A separable force with a repulsive part

(a) An s wave u(r), with u(0) = 0, has the energy ∫u′² − g(∫Au)² + h(∫Bu)², where A = e^(−r/2) − e^(−r), B = e^(−2r), g = 8 and h = 6. Enclose its lowest energy E₀.
(b) As in (a), with h = 100.

Bounds are rounded outwards (lower ones down, upper ones up), and the test's values are rounded towards 1. Gaps and percentages come from the rounded numbers as printed.

(a) Dropping both positive terms, E₀ ≥ −g∫A² = −8(1 − 2/3 − 2/3 + 1/2) = −4/3. To keep the kinetic energy, let [·, ·] be the form of the inverse of κ² − d²/dr², so that [e^(−ar), e^(−br)] = 1/((a + b)(a + κ)(b + κ)). By Cauchy–Schwarz, E₀ ≥ −κ² exactly when g([A, A] − [A, B]²/(1/h + [B, B])) ≤ 1.

Without the repulsion, κ = 9/8 passes, as g[A, A] = 8(64/169 − 128/663 − 128/663 + 32/289) = 121088/146523 ≤ 1. So E₀ ≥ −81/64.

At κ = 1, [A, A] = 4/9 − 2/9 − 2/9 + 1/8 = 1/8, [A, B] = 4/45 − 1/18 = 1/30 and [B, B] = 1/36. The test gives 8(1/8 − (1/30)²/(7/36)) ≤ 0.955, so E₀ ≥ −1.

At κ = 9/10, [A, A] = 25/49 − 100/399 − 100/399 + 50/361 = 7825/53067, [A, B] = 20/203 − 100/1653 = 440/11571 and [B, B] = 25/841. The test gives 8(7825/53067 − (440/11571)²/(991/5046)) ≥ 1.12, so E₀ < −81/100.

So −1.000 ≤ E₀ ≤ −0.810, a gap of 20% of the binding energy. Numerically (uncertified) E₀ ≈ −0.9412. On the same scale the lower bounds −1.334, −1.266 and −1.000 miss it by 42%, 35% and 6.2%, and the upper by 14%.

(b) Dropping both positive terms, E₀ ≥ −g∫A² = −8(1 − 2/3 − 2/3 + 1/2) = −4/3.

Without the repulsion, κ = 9/8 passes, as g[A, A] = 8(64/169 − 128/663 − 128/663 + 32/289) = 121088/146523 ≤ 1. So E₀ ≥ −81/64.

At κ = 5/6, [A, A] = 9/16 − 3/11 − 3/11 + 18/121 = 321/1936, [A, B] = 9/85 − 12/187 = 39/935 and [B, B] = 9/289. The test gives 8(321/1936 − (39/935)²/(1189/28900)) ≤ 0.989, so E₀ ≥ −25/36.

At κ = 4/5, [A, A] = 100/169 − 100/351 − 100/351 + 25/162 = 4825/27378, [A, B] = 10/91 − 25/378 = 215/4914 and [B, B] = 25/784. The test gives 8(4825/27378 − (215/4914)²/(821/19600)) ≥ 1.044, so E₀ < −16/25.

So −0.695 ≤ E₀ ≤ −0.640, a gap of 8.1% of the binding energy. Numerically (uncertified) E₀ ≈ −0.6824. On the same scale the lower bounds −1.334, −1.266 and −0.695 miss it by 95%, 86% and 1.8%, and the upper by 6.2%.